Ground state of 19 particles with the Riesz repulsion 1/r² in a 2D harmonic trap

19 identical classical particles move in 2 dimensions, each with the energy U = ρ²/2 at distance ρ from the centre. Each of the 171 pairs adds v = 1/r², with r the straight-line distance. Enclose the lowest energy E₀ over all configurations.

Bounds are rounded outwards (lower ones down, upper ones up). Gaps come from the printed bounds.

The tangent in r² at r = 2.49 gives v ≥ 0.32257 − 0.026014r² (rounded outwards). As Σ_pairs r² ≤ 19 Σρ², each particle is left with U − 0.494266ρ² ≥ 0, and E₀ ≥ 55.1. A regular 19-gon at ρ = 2.34 has the distances 0.77, 1.52, 2.227, 2.875, 3.443, 3.918, 4.286, 4.537, 4.664. Unrounded, they give v = 1.685, 0.4331, 0.2016, 0.1210, 0.08435, 0.06515, 0.05444, 0.04858, 0.04597, with U = 2.7378, so E₀ ≤ 104.1.

The best of 600 numerical descents (6 mirror lines), with its particles grouped by ρ, and with distances and energies from the unrounded positions:
particles | ρ | azimuths φ (°) | nearest r | ΣU | Σv within
1 | 0 | – | 1.233 | 0 | 0
6 | 1.233 | 30 90 150 210 270 330 | 1.233 | 4.55987 | 5.75675
12 | 2.3 to 2.56 | 0 30 60 90 120 150 180 210 240 270 300 330 | 1.283 | 35.50214 | 11.84459
Pairs between rows add 3.94748 (1 with 2), 2.05196 (1 with 3), 16.46122 (2 with 3). The total, verified and rounded up, gives E₀ ≤ 80.125.

Let K(x, x′) = Σ_m K_m(ρ, ρ′) cos m(φ − φ′). If each K_m is a positive semidefinite form in a few functions of ρ, then Σ_ij K, with i = j included, is a sum of squares. Subtracting it and sharing the one-body terms among the pairs gives E₀ ≥ 171 min [v − 2K(x, x′) + W(x) + W(x′)] with W = [U − K(x, x)]/18. With functions adapted to the trial configuration above, a semidefinite program picks K at sampled positions, and the minimum is then bounded rigorously on small cells, and far out by the growth of U. Its dual, the relaxed optimum, is a pair distribution that no configuration need have. The table gives its (uncertified) particle count and mean ρ in zones cut midway between the rows above. Gaps are relative to 19a|v′(a)| = 23.2, with a = 1.28 the median nearest distance.
functions for m = 0, 1, … | relaxed optimum | lower bound | gap | seconds
3 2 1 1 | 0.4 at 0.35, 12.38 at 1.41, 6.22 at 2.45 | 68.2 | 51% | 7.1
4 3 2 2 1 1 | 0.93 at 0.09, 3.98 at 1.03, 14.09 at 2.16 | 75.39 | 20% | 8.1
5 4 3 3 3 2 2 1 1 1 | 0.58 at 0.51, 6.03 at 1.09, 12.39 at 2.36 | 79.05 | 4.6% | 8.4
7 6 5 5 4 4 4 3 3 2 2 1 1 1 | 1.13 at 0.16, 6.61 at 1.3, 11.26 at 2.47 | 79.993 | 0.57% | 13
10 8 7 7 7 6 6 5 5 4 4 3 3 3 2 2 2 1 1 1 | 1 at 0.01, 6.55 at 1.27, 11.45 at 2.46 | 80.034 | 0.39% | 39

A harmonic costs nothing on a thin ring where its own sum vanishes. On the trial's largest row, the unrounded angles give Σ_ij cos m(φ − φ′) = 0, 0, 0, 0, 0, 0, 0, 0, 0, 0, 0, 144, 0, 0 for m = 1 to 14. Of the best kernel's gap of 0.091 (with shares from unrounded values), 26% is the trial's Σ_ij K, led by m = 0 (21%) and m = 6 (5%). Passing from sampled positions to whole cells loses 49%, and the rest is pairs above the minimum.

The number n of particles with ρ < 1.75 is 7 in the trial and 7.55 in the best kernel's relaxed optimum. Once n is fixed, pairs with two, one or no particles there can have separate minima. For n = 7 a new kernel gives 21 × 0.460358 + 84 × 0.467049 + 66 × 0.472442 ≥ 80.080. One more kernel is made for n = 0 to 6 together and one for n = 8 to 19 together (102 s in all), and each n takes the best bound from any kernel, the earlier ones included:
n | E, at least
0 to 4 | 80.461
5 | 80.337
6 | 80.207
7 | 80.080
8 | 80.078
9 | 80.180
10 to 19 | 80.280
Bounds above 80.125 rule out all but n = 7 and 8 for a ground state. In all, 80.078 ≤ E₀ ≤ 80.125, a gap of 0.20% against the tangent's 108%.